Bounds on BeHe₂⁶⁺ (isosceles triangle with apex angle 120°, R = 0.6 bohr) carried over from other molecules

Two electrons move in the continuum around fixed nuclei: He(1) and He(2) are each a distance R from Be, at an angle of 120°, where R = 0.6. In atomic units Ĥ = h₁ + h₂ + 1/r₁₂, with h = −∇²/2 − 2/r_He(1) − 4/r_Be − 2/r_He(2). Energies omit the nuclear repulsion, 2·8/0.6 + 4/1.0392 ≈ 30.516. The point group is C2v, with He(1) at (0, 0.52, −0.15), Be at (0, 0, 0.15) and He(2) at (0, −0.52, −0.15). How well do certified results for other charges and sizes bound the energy E of its lowest singlet and triplet, with no new integral?

Bounds are rounded outwards (lower ones down, upper ones up), with L/κ and its weighted sum rounded down and the cost of missing charge up. Percentages come from the printed numbers.

Let another molecule have the certified lower bound L, and fit on some of these centres when enlarged κ times. Scaling gives κT − ΣZ/r + 1/r₁₂ ≥ L/κ with its charges Z, where T is the kinetic energy. Averaging over equivalent placings shares those charges out. From a library of solved molecules of comparable charge and size, a linear program picks some, with weights w that use no more repulsion than Ĥ has (Σw ≤ 1), and leave a share t = 1 − Σwκ ≥ 0 of T. If charges totalling z are missing once w is rounded down, they and tT are bounded like a hydrogenic atom, which costs z²/t for singlets and 5z²/(8t) for triplets. Then E is at least Σ wL/κ less that cost. Each row names a molecule, its charges and the centres that it is put on, and κ is the first two centres' distance here over that in the molecule (rounded up if irrational).

singlets of diatomics | L | κ | Z at He(1) | Z at Be | L/κ | w
Li₂⁴⁺ (3, 3) on He(1), Be | −16.541 | 0.6/0.8 = 0.75 | 1.5 | 3 | −22.055 | 0.532
BBe⁷⁺ (5, 4) on Be, He(1) | −37.206 | 0.6/0.6 = 1 | 2 | 5 | −37.206 | 0.309
C₂¹⁰⁺ (6, 6) on He(1), He(2) | −50.861 | 1.03923/0.8 ≈ 1.29904 | 6 | 0 | −39.153 | 0.035
NC¹¹⁺ (7, 6) on Be, He(1) | −90.585 | 0.6/0.3 = 2 | 3 | 7 | −45.293 | 0.122
weighted sum |  | 0.9974664 | 1.992 | 3.995 | −30.1261 | 0.998

With z = 2·0.008 + 0.005 and t = 0.0025336, E ≥ −30.1261 − 0.1741 = −30.3002.

singlets of up to three centres | L | κ | Z at He(1) | Z at Be | L/κ | w
LiHeH⁴⁺ (2, 3, 1) on He(1), Be, He(2) | −14.976 | 0.6/0.8 = 0.75 | 1.5 | 3 | −19.968 | 4/15
LiHe₂⁵⁺ (2, 3, 2) on He(1), Be, He(2) | −20.373 | 0.6/0.6 = 1 | 2 | 3 | −20.373 | 0.1
BHe₂⁷⁺ (2, 5, 2) on He(1), Be, He(2) | −38.054 | 0.6/0.5 = 1.2 | 2 | 5 | −31.712 | 0.5
Li₃⁷⁺ (3, 3, 3) on He(1), Be, He(2) | −23.400 | 0.6/0.8 = 0.75 | 3 | 3 | −31.200 | 2/15
weighted sum |  | 1 | 2 | 4 | −27.3781 | 1

No charge is missing, so E ≥ −27.3781. From above, the library's best singlet trial function for this shape, that of BHe₂⁷⁺ (2, 5, 2) on He(1), Be, He(2), with κ = 1.2, has T ≤ 23.289, 1/r₁₂ ≤ 2.908 and Σ1/r ≥ 4.154 at He(1)/He(2) and 9.525 at Be, so E ≤ 23.289/1.2² + (2.908 − 4·4.154 − 4·9.525)/1.2 ≤ −27.000.

triplets of diatomics | L | κ | Z at He(1) | Z at Be | L/κ | w
LiHe³⁺ (3, 2) on Be, He(1) | −9.863 | 0.6/1 = 0.6 | 1 | 3 | −16.439 | 0.384
BBe⁷⁺ (5, 4) on Be, He(1) | −32.201 | 0.6/0.6 = 1 | 2 | 5 | −32.201 | 0.268
CBe⁸⁺ (6, 4) on Be, He(1) | −43.030 | 0.6/0.4 = 1.5 | 2 | 6 | −28.687 | 0.25
C₂¹⁰⁺ (6, 6) on He(1), He(2) | −49.728 | 1.03923/0.8 ≈ 1.29904 | 6 | 0 | −38.281 | 0.096
weighted sum |  | 0.99810784 | 1.996 | 3.992 | −25.7892 | 0.998

With z = 2·0.004 + 0.008 and t = 0.00189216, E ≥ −25.7892 − 0.0846 = −25.8738.

triplets of up to three centres | L | κ | Z at He(1) | Z at Be | L/κ | w
LiHe₂⁵⁺ (2, 3, 2) on He(1), Be, He(2) | −16.656 | 0.6/0.6 = 1 | 2 | 3 | −16.656 | 0.25
LiHe₂⁵⁺ (2, 3, 2) on He(1), Be, He(2) | −13.458 | 0.6/1 = 0.6 | 2 | 3 | −22.430 | 0.25
BHe₂⁷⁺ (2, 5, 2) on He(1), Be, He(2) | −29.300 | 0.6/0.5 = 1.2 | 2 | 5 | −24.417 | 0.5
weighted sum |  | 1 | 2 | 4 | −21.9800 | 1

No charge is missing, so E ≥ −21.9800. From above, the library's best triplet trial function for this shape, that of BHe₂⁷⁺ (2, 5, 2) on He(1), Be, He(2), with κ = 1.2, has T ≤ 19.965, 1/r₁₂ ≤ 1.501 and Σ1/r ≥ 4.251 at He(1)/He(2) and 6.751 at Be, so E ≤ 19.965/1.2² + (1.501 − 4·4.251 − 4·6.751)/1.2 ≤ −21.557.

Solving this system directly shows the losses. In brackets is each bound's distance from the direct upper bound, relative to the ionization energy (the ion's ground energy, from a separate trial function, less this level's upper bound: −14.748 + 27.074 = 12.326 for ¹A₁, −14.748 + 21.626 = 6.878 for ³B₂):

spin | direct enclosure | direct, without electron repulsion | carried lower bounds | carried upper bound
singlet | [−27.0747990, −27.0747877] | −29.506 (20%) | −30.3002 (26%), −27.3781 (2.5%) | −27.000 (0.61%)
triplet | [−21.6262623, −21.6262016] | −22.919 (19%) | −25.8738 (62%), −21.9800 (5.1%) | −21.557 (1.0%)

The carried bounds alone put the triplet at least 5.0200 above the singlet.